Ternary alloy on the chain: how to share the energy among clusters

The infinite chain has a site at every integer x, and R is the distance between two sites. Each site holds an atom X, Y or Z. An X or Y has the energy −μ, and a pair of them has V, labelled by its symmetry class and species. Z has no energy.

class | R² | example | pairs per site
1 | 1 | 0 to 1 | 1
3 | 9 | 0 to 3 | 1

Bound the ground-state energy per site, E₀, for (V₁_XX, V₁_YY, V₁_XY, V₃_XX, V₃_YY, V₃_XY, μ_X, μ_Y) = (8, 3, 2, −3, 1, 1, 3, 6), (3, −1, −2, −1, 3, 2, 2, 3) and (6, 3, −5, 1, −2, 1, 4, 1).

With θ and P the fractions of sites and of ordered pairs that hold those species, the energy per site is E = V₁_XX P₁_XX + V₁_YY P₁_YY + 2V₁_XY P₁_XY + V₃_XX P₃_XX + V₃_YY P₃_YY + 2V₃_XY P₃_XY − μ_X θ_X − μ_Y θ_Y. If a cluster's energy ε averages to E over its symmetry images, then E₀ ≥ min ε. Equal shares divide each coefficient by the number of such terms in the cluster. Optimized shares, from a linear program, move weight between terms that are congruent under the lattice's symmetries. Consistent marginals also allow differences of congruent products that are not in H, which average to zero too. Every bound is checked exactly on all states. The clusters need not be nested, and a site's letter also stands for its value.

sites | cluster | terms in θ_X, θ_Y, P₁_XX, P₁_YY, P₁_XY, P₃_XX, P₃_YY, P₃_XY | states up to symmetry
4 | a at −1, b at 0, c at 2, d at 3 | 4, 4, 2, 2, 4, 2, 2, 4 | 45
5 | a at −1, b at 0, c at 1, d at 2, e at 3 | 5, 5, 4, 4, 8, 2, 2, 4 | 135
7 | a at −2, b at −1, c at 0, d at 1, e at 2, f at 3, g at 4 | 7, 7, 6, 6, 12, 4, 4, 8 | 1134

For (8, 3, 2, −3, 1, 1, 3, 6), take species Y where x ≡ 0, 2 mod 6; species X for 1, 4; otherwise species Z (6-site cell). Its moments (θ_X, θ_Y, P₁_XX, P₁_YY, P₁_XY, P₃_XX, P₃_YY, P₃_XY) are (1/3, 1/3, 0, 0, 1/6, 1/3, 0, 0), so E₀ ≤ −10/3. The table gives a lowest state of each cluster under equal shares, and its lower bounds. Gaps, in brackets, are relative to the ordering energy (a uniformly random configuration’s energy minus this one’s), −4/3 + 10/3 = 2. Consistent marginals gain nothing over optimized shares on these clusters. An entry “same” repeats the bound to its left.

sites | lowest state | equal | optimized
4 | ZXYX | −7/2 (8.3%) | same
5 | XZYXY | −41/10 (38%) | −10/3
7 | XZYXYZX | −23/6 (25%) | −10/3

So E₀ = −10/3. On 5 sites equal shares pick XZYXY, which, averaged over the cluster's symmetries, gives ⟨cˣ⟩ = 0 but ⟨aˣ⟩ = 1/2 (aˣ is 1 if a holds X, and otherwise 0), although these are congruent.

For (3, −1, −2, −1, 3, 2, 2, 3), take species Y where x ≡ 0, 1 mod 6; species X for 2, 5; otherwise species Z (6-site cell). Its moments are (1/3, 1/3, 0, 1/6, 1/6, 1/3, 0, 0), so E₀ ≤ −17/6. Gaps, in brackets, are relative to the ordering energy, −11/9 + 17/6 = 29/18. Consistent marginals gain nothing over optimized shares on these clusters.

sites | lowest state | equal | optimized
4 | XYXY | −7/2 (41%) | same
5 | ZXYYX | −15/4 (57%) | −17/6
7 | XYYXYYX | −68/21 (25%) | −17/6

So E₀ = −17/6. On 5 sites equal shares pick ZXYYX, which gives ⟨cʸ⟩ = 1 but ⟨aʸ⟩ = 0.

For (6, 3, −5, 1, −2, 1, 4, 1), take species Y where x ≡ 0 mod 2; otherwise species X (2-site cell). Its moments are (1/2, 1/2, 0, 0, 1/2, 0, 0, 1/2), so E₀ ≤ −13/2. Gaps, in brackets, are relative to the ordering energy, −5/3 + 13/2 = 29/6. Consistent marginals gain nothing over optimized shares on these clusters.

sites | lowest state | equal | optimized
4 | XYXY | −8 (31%) | same
5 | XYXYX | −34/5 (6.2%) | −13/2
7 | XYXYXYX | −47/7 (4.4%) | −13/2

So E₀ = −13/2. On 5 sites equal shares pick XYXYX, which gives ⟨bʸ⟩ = 1 but ⟨aʸ⟩ = 0.

The linear programs for the two largest clusters took 0.07 s on 5 sites and 0.7 s on 7 sites.